Thermal correlation of the spin-½ Heisenberg ferromagnet in a field on the diamond chain with cross bonds at T = 5

The infinite diamond chain with cross bonds has sites A, B and C in each cell (x). The bonds are A–B, A–B(−1), A–C, A–C(−1), B–C and their translates, where a bare letter means cell 0. Each site has Pauli matrices σ = (X, Y, Z), and H is the sum of −σᵢ·σⱼ over bonds and −Zᵢ over sites. Bound ⟨Z₁Z₂⟩, where spin 1 is on A and spin 2 is on B, in any equilibrium state at temperature T = 5 that has all of H's symmetries.

Bounds are rounded outwards (lower ones down, upper ones up), unless marked "about". Gaps come from the printed numbers.

In equilibrium no local operator a can lower the free energy, which gives the energy–entropy balance ⟨a†[H,a]⟩/T ≥ ⟨a†a⟩ ln(⟨a†a⟩/⟨aa†⟩). The right side is convex, and so at least its tangent (1 + t)⟨a†a⟩ − c⟨aa†⟩ whenever c ≥ eᵗ.

Number the nearby sites 3 = B(−1), 4 = C, 5 = C(−1), 6 = A(1). Then [H, X₁] = 2iZ₁Y₂ − 2iY₁Z₂ + 2iZ₁Y₃ − 2iY₁Z₃ + 2iZ₁Y₄ − 2iY₁Z₄ + 2iZ₁Y₅ − 2iY₁Z₅ − 2iY₁ and [H, Z₁] = 2iY₁X₂ − 2iX₁Y₂ + 2iY₁X₃ − 2iX₁Y₃ + 2iY₁X₄ − 2iX₁Y₄ + 2iY₁X₅ − 2iX₁Y₅, and so on. Symmetry, with complex conjugation, reduces the averages needed below to m₁ = ⟨Z₁Z₂⟩, m₂ = ⟨X₁X₂⟩, m₃ = ⟨X₁X₆⟩, m₄ = ⟨Z₁Z₆⟩, m₅ = ⟨Z₂Z₃⟩, m₆ = ⟨Z₂Z₅⟩, m₇ = ⟨X₂X₃⟩, m₈ = ⟨X₂X₅⟩, m₉ = ⟨X₂X₄⟩, m₁₀ = ⟨Z₂Z₄⟩, m₁₁ = ⟨Z₂⟩ and m₁₂ = ⟨Z₁⟩. Each inequality is scaled to whole numbers.

For a lower bound:
a = X₁X₂ + Y₁Y₂ + Z₁Z₂ has ⟨a†a⟩ = 3 − 2m₁ − 4m₂, ⟨aa†⟩ = 3 − 2m₁ − 4m₂ and ⟨a†[H,a]⟩ = 12m₁ + 24m₂ − 8m₃ − 4m₄ − 4m₅ − 4m₆ − 8m₇ − 8m₈, and with t = 0, c = 1 gives 3m₁ + 6m₂ − 2m₃ − m₄ − m₅ − m₆ − 2m₇ − 2m₈ ≥ 0.
a = X₂ + X₁ + iY₁Z₂ + iZ₁Y₂ has ⟨a†a⟩ = 4 − 4m₁ + 8m₂, ⟨aa†⟩ = 4 + 4m₁ and ⟨a†[H,a]⟩ = 12m₁ + 40m₂ + 8m₃ − 4m₄ − 4m₅ − 4m₆ + 8m₇ + 8m₈ + 16m₉, and with t = 1, c = 11/4 gives 15 + 107m₁ − 40m₂ + 8m₃ − 4m₄ − 4m₅ − 4m₆ + 8m₇ + 8m₈ + 16m₉ ≥ 0.
Added with weights 4, 1, these make 15 + 119m₁ − 16m₂ − 8m₄ − 8m₅ − 8m₆ + 16m₉ ≥ 0. As no m exceeds 1 in size, m₁ ≥ −71/119, about −0.597.

For an upper bound:
a = X₁X₂ + Y₁Y₂ has ⟨a†a⟩ = 2 − 2m₁, ⟨aa†⟩ = 2 − 2m₁ and ⟨a†[H,a]⟩ = 12m₁ + 16m₂ − 4m₄ − 4m₅ − 4m₆ + 4m₉, and with t = 0, c = 1 gives 3m₁ + 4m₂ − m₄ − m₅ − m₆ + m₉ ≥ 0.
a = X₂ + X₁Z₂ − iY₁ − iZ₁Y₂ has ⟨a†a⟩ = 4 + 4m₁, ⟨aa†⟩ = 4 − 4m₁ and ⟨a†[H,a]⟩ = 8 + 28m₁ + 32m₂ + 4m₄ + 4m₅ + 4m₆ + 8m₉ + 8m₁₀, and with t = 3/2, c = 9/2 gives 12 − 28m₁ + 8m₂ + m₄ + m₅ + m₆ + 2m₉ + 2m₁₀ ≥ 0.
a = X₂ − X₁ + iY₁Z₂ − iZ₁Y₂ has ⟨a†a⟩ = 4 + 4m₁, ⟨aa†⟩ = 4 − 4m₁ − 8m₂ and ⟨a†[H,a]⟩ = 16 + 36m₁ + 32m₂ + 4m₄ + 4m₅ + 4m₆ + 8m₉ + 8m₁₀ + 8m₁₁ + 8m₁₂, and with t = 2, c = 15/2 gives 53 − 87m₁ − 134m₂ + 2m₄ + 2m₅ + 2m₆ + 4m₉ + 4m₁₀ + 4m₁₁ + 4m₁₂ ≥ 0.
The positive operator (1 − X₂X₄)(1 − Y₂Y₄) gives 1 − 2m₉ − m₁₀ ≥ 0.
Added with weights 25, 21, 2, 37, these make 395 − 687m₁ + m₉ + 13m₁₀ + 8m₁₁ + 8m₁₂ ≥ 0. As no m exceeds 1 in size, m₁ ≤ 425/687, about 0.619.

Imposing this for every a on k connected sites, at 12 equally spaced t up to ±1.375, with stationarity and positive density matrices on k + 1 sites, is a semidefinite program. Gaps are relative to a 14-site cluster's uncertified 0.25.
k | shapes of k sites | unknown averages | m₁ ≥ | m₁ ≤ | gap | time
1 | 2 | 6 | −0.833 | 1.000 | 733% | 0.2 s
2 | 2 | 24 | −0.045 | 0.568 | 245% | 0.3 s
3 | 4 | 82 | 0.102 | 0.435 | 133% | 7 s

At k = 3, the range is [−0.840, 1.000] without the balance inequalities, [0.087, 1.000] with only the negative t, [0.063, 0.436] with only the positive t, and [0.093, 0.453] with four t up to ±1.125. Leaving out stationarity gives [0.101, 0.437]. At other temperatures, with the t spaced to suit, it is [0.041, 0.067] at T = 20, [0.067, 0.172] at T = 10, [0.262, 0.779] at T = 5/2 and [0.511, 0.966] at T = 5/4.